A ladder of bounds on the lowest ¹Σ⁺, ³Σ⁺ and ³Π levels of BeLiH⁶⁺ (line with spacings R and 3R/2, R = 1 bohr)

Two electrons move in the continuum around fixed nuclei: Li, H and Be lie on a line in that order, with spacings R and 3R/2, where R = 1. In atomic units Ĥ = h₁ + h₂ + 1/r₁₂, with h = −∇²/2 − 3/r_Li − 1/r_H − 4/r_Be. Energies omit the nuclear repulsion, 3/1 + 4/1.5 + 12/2.5 ≈ 10.467. The point group is C∞v, of whose rotations about the z axis only multiples of 45° are used to sort the states. In each of the sectors ¹Σ⁺ (totally symmetric), ³Σ⁺ and ³Π (transforming like x), the levels are E₀ ≤ E₁ ≤ …, with each multiplet counted once. Enclose E₀.

Bounds are rounded outwards (lower ones and ρ down, upper ones up). Percentage gaps come from the printed numbers.

The simplest bound unites the centres. With the hydrogen-like g_A = −∇²/2 − 8/r_A, h = (3/8)g_Li + (1/8)g_H + (1/2)g_Be, so dropping the repulsion and filling each g's shells gives at least −64 for singlets (1s²) and −40 for triplets (1s 2s). The states of h below −2.05 are counted by the eigenvalues above 1 of its Birman–Schwinger kernel. Expanding that in 1518 Sturmians, with a bound on the rest, shows that eigenvalue number 18 is at most 0.959, so there are only 17: 7×σ + 4×π + δ. Gaussian orbitals |i⟩ approximate those, and 5×σ + 3×π more allow for correlation. Bounds on their residuals prove h ≥ Σ eᵢ|i⟩⟨i| − 2.05(1 − P), where P projects on all 28. These are the main ones used below, with their radius about the centre of charge, their mean inverse distance from each kind of centre (which shows where they sit) and their e:

orbital | √⟨r²⟩ | ⟨1/r_Li⟩ | ⟨1/r_H⟩ | ⟨1/r_Be⟩ | e
1σ | 1.19 | 0.40 | 0.68 | 3.99 | −9.878
2σ | 1.40 | 2.90 | 1.13 | 0.43 | −7.186
3σ | 1.02 | 0.97 | 1.49 | 0.88 | −4.895
1π | 1.48 | 0.52 | 0.74 | 0.90 | −3.885
4σ | 2.1 | 0.34 | 0.49 | 1.04 | −3.397
2π | 1.7 | 0.78 | 0.73 | 0.63 | −3.268
5σ | 1.7 | 0.81 | 1.00 | 0.80 | −3.103
3π | 2.2 | 0.58 | 0.58 | 0.55 | −2.259
4π | 2.7 | 0.38 | 0.45 | 0.48 | −2.140

¹Σ⁺ has 12·13/2 (σ⊗σ) + 7·8/2 (π⊗π) + 1·2/2 (δ⊗δ) = 107 configurations. ³Σ⁺ has 12·11/2 (σ⊗σ) + 7·6/2 (π⊗π) = 87 configurations. ³Π has 12·7 (σ⊗π) + 7·1 (π⊗δ) = 91 configurations. Without repulsion a configuration has its bare energy, the sum of its e. A state with an electron outside P is only known to lie above −9.878 − 2.05 = −11.928, a ceiling on every bound from these orbitals. Bazley's projection restores part of the repulsion: by Cauchy–Schwarz, 1/r₁₂ is at least the operator that is (Q r₁₂ Q)⁻¹ on a set Q of configurations and 0 elsewhere, so that replacement lowers every level.

Alone in Q, a configuration is lifted by 1/⟨r₁₂⟩, which is less than its true ⟨1/r₁₂⟩, while the others stay at their bare energies. The lowest few are:

sector | configuration | bare | ⟨r₁₂⟩ | bare + 1/⟨r₁₂⟩ | ⟨1/r₁₂⟩
¹Σ⁺ | (1σ)² | −9.878 − 9.878 = −19.756 | 0.5491 | −17.93 | 2.49
¹Σ⁺ | 1σ 2σ | −9.878 − 7.186 = −17.064 | 2.439 | −16.65 | 0.429
¹Σ⁺ | 1σ 3σ | −9.878 − 4.895 = −14.773 | 1.513 | −14.11 | 0.880
¹Σ⁺ | (2σ)² | −7.186 − 7.186 = −14.372 | 0.7592 | −13.05 | 1.81
³Σ⁺ | 1σ 2σ | −9.878 − 7.186 = −17.064 | 2.440 | −16.65 | 0.426
³Σ⁺ | 1σ 3σ | −9.878 − 4.895 = −14.773 | 1.555 | −14.13 | 0.765
³Σ⁺ | 1σ 4σ | −9.878 − 3.397 = −13.275 | 1.440 | −12.58 | 0.833
³Σ⁺ | 1σ 5σ | −9.878 − 3.103 = −12.981 | 1.946 | −12.47 | 0.707
³Π | 1σ 1π | −9.878 − 3.885 = −13.763 | 1.485 | −13.09 | 0.830
³Π | 1σ 2π | −9.878 − 3.268 = −13.146 | 2.169 | −12.68 | 0.589
³Π | 1σ 3π | −9.878 − 2.259 = −12.137 | 2.363 | −11.71 | 0.540
³Π | 1σ 4π | −9.878 − 2.140 = −12.018 | 2.670 | −11.64 | 0.460

With Q made of all configurations of the lowest orbitals (23 s in all), each sector's first two levels are bounded as follows:

orbitals | size of Q in ¹Σ⁺ | E₀ ≥ | E₁ ≥ | size of Q in ³Σ⁺ | E₀ ≥ | E₁ ≥ | size of Q in ³Π | E₀ ≥ | E₁ ≥
1 | 1 | −17.935 | −17.064 | 0 | −17.064 | −14.773 | 0 | −13.763 | −13.146
2 | 3 | −17.935 | −16.654 | 1 | −16.655 | −14.773 | 0 | −13.763 | −13.146
3 | 6 | −17.915 | −16.645 | 3 | −16.647 | −14.116 | 0 | −13.763 | −13.146
5 | 7 | −17.913 | −16.645 | 3 | −16.647 | −14.116 | 3 | −13.146 | −13.090
8 | 13 | −17.877 | −16.644 | 7 | −16.646 | −14.112 | 8 | −13.091 | −12.593
12 | 25 | −17.860 | −16.642 | 16 | −16.644 | −14.081 | 14 | −13.090 | −12.592
17 | 39 | −17.853 | −16.642 | 27 | −16.644 | −14.075 | 32 | −13.079 | −12.574
22 | 71 | −17.755 | −16.640 | 55 | −16.642 | −14.059 | 55 | −13.074 | −12.558
28 | 107 | −17.648 | −16.639 | 87 | −16.641 | −14.049 | 91 | −13.060 | −12.535

For a normalized ψ of K symmetrized correlated Gaussians, λ = ⟨Ĥ⟩ is an upper bound and r = (Ĥ − λ)ψ is the residual. If λ < ρ ≤ E₁, then (Ĥ − E₀)(Ĥ − ρ) ≥ 0, which gives Temple's E₀ ≥ λ − ‖r‖²/(ρ − λ). Even with half its kinetic energy, h is certified to stay above −21. So with T the electrons' kinetic energy and any s > 0, Ĥ + c ≥ (T + s)/2 for c = 42 + s/2. Dividing the product by Ĥ + c discounts the residual's short wavelengths, and gives the weighted bound E₀ ≥ λ − μ(ρ + c)/(ρ − λ) for a certified μ ≥ 2⟨r|(T + s)⁻¹|r⟩. Both norms are rounded up far enough to cover the rounding of λ.

¹Σ⁺ has ρ = −16.639, s = 10 and c = 47:

K | λ | ‖r‖² | μ | Temple's bound | weighted bound | seconds
4 | −17.321 | 83.3 | 0.204 | −139.5 | −26.403 | 0.2
8 | −17.403 | 39.9 | 0.0281 | −69.7 | −18.520 | 0.5
16 | −17.414 | 18.6 | 0.00553 | −41.5 | −17.631 | 1.0
32 | −17.4175 | 8.79 | 0.00122 | −28.8 | −17.4651 | 2.0
64 | −17.41800 | 3.47 | 9.54×10⁻⁵ | −21.88 | −17.42172 | 5.3
128 | −17.418036 | 1.45 | 5.77×10⁻⁶ | −19.28 | −17.418261 | 15
256 | −17.4180382 | 0.933 | 9.34×10⁻⁷ | −18.62 | −17.4180747 | 50

In the last row ρ − λ = 0.7790382, so the weighted bound subtracts 9.34×10⁻⁷·30.361/0.7790382 ≤ 0.0000365.

³Σ⁺ has ρ = −14.049, s = 10 and c = 47:

K | λ | ‖r‖² | μ | Temple's bound | weighted bound | seconds
4 | −16.388 | 74.8 | 0.419 | −48.4 | −22.291 | 0.2
8 | −16.577 | 46.8 | 0.0946 | −35.1 | −17.811 | 0.4
16 | −16.626 | 23.1 | 0.0191 | −25.59 | −16.871 | 0.7
32 | −16.6339 | 11.2 | 0.00262 | −20.97 | −16.6673 | 1.7
64 | −16.63502 | 4.32 | 0.000227 | −18.31 | −16.63792 | 4.5
128 | −16.635112 | 1.63 | 1.81×10⁻⁵ | −17.266 | −16.635343 | 13
256 | −16.6351183 | 0.849 | 2.49×10⁻⁶ | −16.964 | −16.6351501 | 47

In the last row ρ − λ = 2.5861183, so the weighted bound subtracts 2.49×10⁻⁶·32.951/2.5861183 ≤ 0.0000318.

³Π has ρ = −12.535, s = 10 and c = 47 (its Gaussians also reach ³Φ, which Bazley's bound puts above −11.928):

K | λ | ‖r‖² | μ | Temple's bound | weighted bound | seconds
4 | −12.869 | 52.2 | 0.182 | −169.2 | −31.650 | 0.3
8 | −12.993 | 32.2 | 0.0730 | −83.3 | −18.487 | 0.6
16 | −13.036 | 20.2 | 0.0193 | −53.4 | −14.364 | 1.5
32 | −13.046 | 9.13 | 0.00298 | −31.0 | −13.247 | 3.5
64 | −13.0474 | 6.05 | 0.000511 | −24.9 | −13.0818 | 8.3
128 | −13.04759 | 1.97 | 8.61×10⁻⁵ | −16.90 | −13.05338 | 23
256 | −13.04761 | 1.50 | 2.68×10⁻⁵ | −15.98 | −13.04942 | 72

In the last row ρ − λ = 0.51261, so the weighted bound subtracts 2.68×10⁻⁵·34.465/0.51261 ≤ 0.00181.

Here are the lower bounds together. In brackets is each one's gap to the best upper bound, relative to the ionization energy (the ion's ground energy, from a separate trial function, less this level's upper bound: −9.875 + 17.418 = 7.543 for ¹Σ⁺, −9.875 + 16.635 = 6.760 for ³Σ⁺, −9.875 + 13.047 = 3.172 for ³Π).

method | ¹Σ⁺ | ³Σ⁺ | ³Π
united centres | −64 (618%) | −40 (346%) | −40 (850%)
bare | −19.756 (31%) | −17.064 (6.3%) | −13.763 (23%)
Bazley, one configuration | −17.935 (6.9%) | −16.655 (0.29%) | −13.146 (3.1%)
Bazley, 28 orbitals | −17.648 (3.0%) | −16.641 (0.087%) | −13.060 (0.39%)
Temple | −18.62 (16%) | −16.964 (4.9%) | −15.98 (92%)
weighted | −17.4180747 (0.00048%) | −16.6351501 (0.00047%) | −13.04942 (0.057%)
E₀ ∈ | [−17.4180747, −17.4180382] | [−16.6351501, −16.6351183] | [−13.04942, −13.04761]

³Σ⁺ − ¹Σ⁺ is in [0.7828881, 0.7829564], and the first row whose bound on ³Σ⁺ proves that order is "bare". ³Π − ¹Σ⁺ is in [4.3686182, 4.3704647], and the first row whose bound on ³Π proves that order is "bare". Adding at least 10.466 for the centres puts ¹Σ⁺ above −6.953, at least 6.644 above separated ground-state Be²⁺ + Li³⁺ + H⁺ (at most −(4 − 5/16)² ≤ −13.597, by a screened 1s² trial function). Adding at least 10.466 for the centres puts ³Σ⁺ above −6.170, at least 6.330 above separated ground-state Be³⁺ + Li²⁺ + H⁺ (−8 − 9/2 = −12.5). The lowest triplet is ³Σ⁺, as the same methods give ³Π ≥ −13.04942 and at least −11.928 in every other sector. The last trial functions have these means, which are not bounds (Σ runs over the electrons, and equivalent centres are averaged):

state | kinetic energy | r₁₂ | 1/r₁₂ | Σ1/r_Li | Σ1/r_H | Σ1/r_Be
¹Σ⁺ | 13.542 | 0.630 | 2.170 | 0.816 | 1.368 | 7.329
³Σ⁺ | 12.369 | 2.46 | 0.421 | 3.330 | 1.781 | 4.414
³Π | 9.522 | 1.99 | 0.599 | 1.096 | 1.469 | 4.603